A moment hierarchy for spins 3/2 on a 9-site fragment of the face-centred cubic lattice

All 9 sites have spin s = 3/2. H = Σ J Sᵢ·Sⱼ over 10 bonds:
J = 1 on 1–2, 1–3, 2–3, 3–5, 4–5, 5–6, 5–7, 7–8, 7–9, 8–9
It has 262,144 states and 16 site symmetries. Enclose its ground-state energy E₀.

Bounds are rounded outwards (lower ones down, upper ones up). Gaps and percentages come from the printed bounds.

Luttinger–Tisza. As a matrix, J + diag(μ) ⪰ 0 for μ = 1 on {1,2,4,6,8,9}, 2 on {3,7} and 4 on {5}. Then H + ½Σ μSᵢ² is a sum of squares, and E₀ ≥ −½Σ μ s(s+1) = −½(6×1×3.75 + 2×2×3.75 + 4×3.75) ≥ −26.250. With s² instead, unentangled states have ⟨H⟩ ≥ −15.750.

Or split H into solvable pieces and their symmetry images, and add up the minima. S(A) sums the spins on the sites A:
  S₅·S(3,4,6,7) ≥ −(3/2)×(6 + 1) = −10.5
  0.5 S(1,2,3)² ≥ 0.5×(1/2)×(3/2) = 0.375; likewise S(7,8,9)²
Subtract the squares' s(s+1) terms, 3×3.75 = 11.25. So E₀ ≥ −10.5 + 2×0.375 − 11.25 = −21. Luttinger–Tisza's optimum would make S₅·S(3,4,6,7) ≈ −15.0, below its minimum.

From above, couple spins of sizes a and b to c (a ⊗ b → c), step by step. In a coupled state Sᵢ acts as gᵢS(A) (projection theorem), with g = 1 at first. Joining A to B adds the energy K times the product S(A)·S(B), where K = Σ J gᵢgⱼ over the bonds between them:
  Align S(3,4,6) to 9/2: g = 1/3.
  S₁ with S₂, 3/2 ⊗ 3/2 → 1: product (2 − 3.75 − 3.75)/2 = −2.75, K = 1, energy −2.75; g scales by 1/2 and 1/2.
  S₈ with S₉, 3/2 ⊗ 3/2 → 1: product (2 − 3.75 − 3.75)/2 = −2.75, K = 1, energy −2.75; g scales by 1/2 and 1/2.
  S₅ with S(8,9), 3/2 ⊗ 1 → 5/2: product (8.75 − 3.75 − 2)/2 = 1.5, K = 0, energy 0; g scales by (3.75 + 1.5)/8.75 = 3/5 and 2/5.
  S(1,2) with S(3,4,6), 1 ⊗ 9/2 → 7/2: product (15.75 − 2 − 24.75)/2 = −5.5, K = 2×1×(1/3)×(1/2) = 1/3, energy −11/6; g scales by (2 − 5.5)/15.75 = −2/9 and 11/9.
  S(1,2,3,4,6) with S₇, 7/2 ⊗ 3/2 → 5: product (30 − 15.75 − 3.75)/2 = 5.25, K = 0, energy 0; g scales by (15.75 + 5.25)/30 = 7/10 and 3/10.
  S(1,2,3,4,6,7) with S(5,8,9), 5 ⊗ 5/2 → 5/2: product (8.75 − 30 − 8.75)/2 = −15, K = 3×1×(77/270)×(3/5) + 1×(3/10)×(3/5) + 2×1×(1/5)×(3/10) = 61/75, energy −12.2.
So E₀ ≤ −2×2.75 − 11/6 − 12.2 = −293/15, with S = 5/2.

Matrix-product states of spin 5/2 keeping 10 and 30 multiplets (0.4 s) certify E₀ ≤ −20.223 and −20.223. From below, minimize ⟨H⟩ over moments that obey ⟨O†O⟩ ≥ 0 for O in a growing span of operators, and two commutator conditions that any ground state meets. Quadratics are Sᵢ·Sⱼ, Sᵢ×Sⱼ and the symmetric traceless tensors SᵢᵃSⱼᵇ (also with i = j). Gaps are relative to the best trial energy, −20.223:
  the identity and the 9 spins, which is Luttinger–Tisza with the best μ (11 moments, <0.1 s): E₀ ≥ −26.250, gap 30%
  + quadratics on the 10 bonds (62 moments, <0.1 s): E₀ ≥ −20.818, gap 2.9%
  + quadratics on 20 pairs within distance 2 (108 moments, <0.1 s): E₀ ≥ −20.499, gap 1.4%
  + quadratics on all 36 pairs (131 moments, 0.1 s): no gain at this precision
  + ⟨[H, Sᵢ·Sⱼ×Sₖ]⟩ = 0 (131 moments, <0.1 s): E₀ ≥ −20.497, gap 1.4%
  + ⟨[O†, [H, O]]⟩ ≥ 0 (131 moments, 0.3 s): E₀ ≥ −20.489, gap 1.3%
  + Sᵢ(Sⱼ·Sₖ) and Sᵢ·Sⱼ×Sₖ on connected sites (303 moments, 0.3 s): E₀ ≥ −20.425, gap 1.0%
So −2.2695 ≤ E₀/9 ≤ −2.2470. Entanglement gains at least −15.75 + 20.223 = 4.473, and the enclosure's width, 0.202, is 4.5% of that.

The quadratics gain 5.751 in reaching −20.499. That bound falls to −20.996 (9% of the gain lost) without Sᵢ·Sⱼ, falls to −23.826 (58% of the gain lost) without Sᵢ×Sⱼ and barely changes without the tensors.

Uncertified mean ⟨Sᵢ·Sⱼ⟩ in the last relaxation (trial state in brackets), for 31 of the 36 pairs:
  distance 1: −2.09 (−2.75) on 2 pairs like 1–2, −1.54 (−1.15) on 4 pairs like 1–3, −2.34 (−2.41) on 2 pairs like 3–5, −2.69 (−2.66) on 2 pairs like 4–5
  distance 2: 0.94 (0.67) on 4 pairs like 1–5, 1.98 (2.01) on 4 pairs like 3–4, 1.70 (1.80) on 3–7
  distance 3: −0.99 (−0.68) on 8 pairs like 1–4
  distance 4: 0.35 (0.18) on 4 pairs like 1–8
The pieces' gap of 3.8% arises as the trial state's unrounded correlations give S₅·S(3,4,6,7) ≈ −10.14 against −10.5 and 0.5 S(1,2,3)² ≈ 0.58 against 0.375.

With ⟨H⟩ at most the trial energy, quadratics and commutators certify that in any ground state ⟨Sᵢ·Sⱼ⟩, averaged over the 4 pairs like 1–3, is in [−1.95, −1.08], out of [−3.75, 2.25]. Likewise 1.5 ≤ S(S+1) ≤ 9.5, so the total spin is between 3/2 and 5/2.